Three electrons on a ring with two barriers

Three electrons (ħ = m = 1) move in the continuum on a ring of circumference 12, with −6 ≤ x ≤ 6, in the potential v(x) = χ[−3.5, −2.5] + 2χ[2.5, 3.5], where χ is 1 on its interval and 0 elsewhere. They have the softened Coulomb repulsion w(r) = 2/√(r² + 0.25) along the chord r = (12/π)|sin(πΔx/12)|. E is the lowest doublet without flux. What does a flux Φ of half a quantum do?

Bounds, including those on w and one-electron levels, are rounded outwards (lower ones down, upper ones up). Gaps come from the printed numbers.

The lowest one-electron levels are:
Φ | orbital | free wavenumber | energy to first order in v | certified at least
0 | 1 | 0 | 0 + 0.250 | 0.106
0 | 2, 3 | ±(1/6)π | 0.137 + 0.250 ± 0.239 | 0.146, 0.423
0 | 4, 5 | ±(1/3)π | 0.548 + 0.250 ± 0.207 | 0.583, 0.950
½ | 1, 2 | ±(1/12)π | 0.034 + 0.250 ± 0.082 | 0.115, 0.132
½ | 3, 4 | ±(1/4)π | 0.308 + 0.250 ± 0.075 | 0.463, 0.526
Dropping w gives E ≥ 2 × 0.106 + 0.146 = 0.358, and w ≥ w(12/π) ≥ 0.519 for each of three pairs raises that to 1.915.

A preliminary trial state gives E ≤ 2.78. Bazley's inequality w ≥ P[P(w + c)⁻¹P]⁻¹P − c holds for any projection P and shift c > 0. If P keeps the orbital products with energy under the cutoff 2.78 + 3c, all others stay at or above 2.78, and a finite matrix gives the bound. Projected singly, the pairs in the orbitals (1,1,2), even or odd under exchange, would trade means for harmonic means:
pair | number | ⟨w⟩ | 1/⟨1/(w + 0.2)⟩ − 0.2
(1,1) even | 1 | 1.233 | 0.855
(1,2) odd | 1.5 | 1.255 − 0.670 ≈ 0.585 | 0.573
(1,2) even | 0.5 | 1.255 + 0.670 ≈ 1.925 | 1.473
First order is about 0.358 + 1.233 + 1.5 × 0.585 + 0.5 × 1.925 ≈ 3.431. The cutoff 3.38 keeps 126 doublets and gives 2.772. The best trial state's main configurations in the first eight orbitals have these uncertified weights.
orbitals | energy | in that matrix's lowest state | in the best trial state
(1,1,2) | 2 × 0.106 + 0.146 = 0.358 | 0.5537 | 0.5516
(2,3,3) | 0.146 + 2 × 0.423 = 0.992 | 0.1213 | 0.1212
(1,3,4) | 0.106 + 0.423 + 0.583 = 1.112 | 0.1047 | 0.1059
(1,2,5) | 0.106 + 0.146 + 0.950 = 1.202 | 0.0998 | 0.1001
(1,2,3) | 0.106 + 0.146 + 0.423 = 0.675 | 0.0313 | 0.0309
(1,1,4) | 2 × 0.106 + 0.583 = 0.795 | 0.0293 | 0.0289
(2,4,4) | 0.146 + 2 × 0.583 = 1.312 | 0.0255 | 0.0262
all others | – | 0.0344 | 0.0352

Rayleigh–Ritz gives upper bounds, and gaps are relative to w's effect, 2.42.
c | cutoff | states | lower | upper | gap | time
0.2 | 3.38 | 126 | 2.7723 | 2.7740 | 0.070% | 90 ms
1 | 5.78 | 313 | 2.77307 | 2.77348 | 0.017% | 0.17 s
3 | 11.78 | 1007 | 2.77326 | 2.77338 | 0.0050% | 1.0 s
So 2.77326 ≤ E ≤ 2.77338. The trial state has ⟨Σw⟩ ≈ 2.08 and largest natural occupations 1.452, 0.917, 0.406, 0.154.

The same method encloses the other states.
state | bound without w | main orbitals and weight | lower | upper | minus E
lowest quartet at Φ = 0 | 0.675 | (1,2,3), 94% | 2.771627 | 2.771690 | [−0.001753, −0.001570]
lowest doublet at Φ = ½ | 0.362 | (1,1,2), 47% | 2.76084 | 2.76097 | [−0.01254, −0.01229]
lowest quartet at Φ = ½ | 0.710 | (1,2,3), 93% | 2.810797 | 2.810850 | [0.037417, 0.037590]
The flux lowers the ground state by between 0.010657 and 0.010850. The ground state is a quartet at Φ = 0 and a doublet at Φ = ½.

Other repulsions give:
w | ground state at Φ = 0 | at Φ = ½ | shift
0.2/√(r² + 0.25) | doublet [0.65594, 0.65622] | doublet [0.66211, 0.66238] | [0.00589, 0.00644]
0.5/√(r² + 0.25) | doublet [1.06861, 1.06936] | doublet [1.07373, 1.07446] | [0.00437, 0.00585]
1/√(r² + 0.25) | doublet [1.68381, 1.68446] | doublet [1.68263, 1.68319] | [−0.00183, −0.00062]
3/√(r² + 0.25) | quartet [3.77658, 3.77670] | doublet [3.77736, 3.77751] | [0.00066, 0.00093]